Anisotropic chiral Rabi model with a Kerr term: second level of a sector

A doublet (σz = ±1, σ₊ = σ₋† = |↑⟩⟨↓|) couples to untruncated oscillators a and b. In units of a's quantum,
H = a†a + 0.5b†b + 0.5a†²a² + 0.8(aσ₊ + a†σ₋) + (b†σ₊ + bσ₋).
Enclose the second-lowest eigenvalue E among the states that H connects to |0,0,↓⟩ (no quanta in a, none in b).

Bounds are rounded outwards (lower ones down, upper ones up). Gaps come from the printed numbers.

aσ₊ annihilates |0,0,↓⟩, and b†σ₊ and a†σ₋ alternately generate |0,0,↓⟩, |0,1,↑⟩, |1,1,↓⟩, |1,2,↑⟩, |2,2,↓⟩, …. In this chain d(n) = ⟨n|H|n⟩ and β(n) = ⟨n−1|H|n⟩², counting sites from 0.
|j,j,↓⟩: d(2j) = j + 0.5j + 0.5j(j−1) = 0.5j² + j, β(2j) = 0.64j.
|j,j+1,↑⟩: d(2j+1) = j + 0.5(j+1) + 0.5j(j−1) = 0.5j² + j + 0.5, β(2j+1) = j+1.
Thus d = 0, 0.5, 1.5, 2, 4, 4.5, 7.5, 8, … and β = 0, 1, 0.64, 2, 1.28, 3, 1.92, 4, ….

For any weight q > 0, a link can lower the energy by at most qψ(n)² + (β/q)ψ(n−1)², by a completed square. So H ≥ diag R, with R(n) = d(n) − q(n) − β(n+1)/q(n+1) and q(0) = 0. For the tail, q(2j) = 1.25j and q(2j+1) = 1.25(j+1) give
R(2j) = 0.5j² + j − 1.25j − 0.8 = 0.5j² − 0.25j − 0.8,
R(2j+1) = 0.5j² + j + 0.5 − 1.25(j+1) − 0.512 = 0.5j² − 0.25j − 1.262.
Beyond site 6, R(n) ≥ R(7) = 2.488 ≥ x = 0.1, so there the pivots of H − x, eliminated inwards by p(n) = d(n) − x − β(n+1)/p(n+1), are at least q(n). From q(7) = 5, rounding down:
p(6): 7.4 − 4/5 → 6.6
p(5): 4.4 − 1.92/6.6 → 4.109
p(4): 3.9 − 3/4.109 → 3.169
p(3): 1.9 − 1.28/3.169 → 1.496
p(2): 1.4 − 2/1.496 → 0.063
p(1): 0.4 − 0.64/0.063 → −9.759
p(0): −0.1 + 1/9.759 → 0.002
With one negative pivot, Sylvester's law of inertia allows at most one level below x, so E ≥ 0.1.

Cutting the chain after site 6 can only raise each level (Ritz). At x = 0.102, rounding up:
p(6): 7.398 → 7.398
p(5): 4.398 − 1.92/7.398 → 4.139
p(4): 3.898 − 3/4.139 → 3.174
p(3): 1.898 − 1.28/3.174 → 1.495
p(2): 1.398 − 2/1.495 → 0.061
p(1): 0.398 − 0.64/0.061 → −10.093
p(0): −0.102 + 1/10.093 → −0.002
Two are negative, so E < 0.102.

Likewise, with more digits and enough sites to converge, for levels 1 to 3:
level | uncoupled | lower | upper
1 | 0 | −0.9416 | −0.9415
2 | 0.5 | 0.1007 | 0.1008
3 | 1.5 | 1.2741 | 1.2742
Levels 1 and 2 stay at least 1.04 apart.

Levels 1 to 3 have the mean spacing D ≈ 1.11. Each row is a separate certificate, whose pivots keep more digits than the worked ones.
last site kept | lower (pivots) | upper (chain cut there) | gap/D | time
1 | −1.02 (tail) | 1.29 | 2.1 | 4 ms
2 | −1.02 (tail) | 0.81 | 1.6 | 4 ms
4 | 0.097 | 0.127 | 0.027 | 3 ms
5 | 0.0988 | 0.1028 | 0.0036 | 3 ms
7 | 0.100748 | 0.100760 | 1.1e-5 | 3 ms
9 | 0.1007549632 | 0.1007549704 | 6.5e-9 | 3 ms
(tail): set by the least R further out.

The uncertified eigenvector's largest weights are 38% on |1,1,↓⟩, 34% on |1,2,↑⟩ and 23% on |0,0,↓⟩, with ⟨a†a⟩ ≈ 0.824, ⟨b†b⟩ ≈ 1.17 and ⟨σz⟩ ≈ −0.299.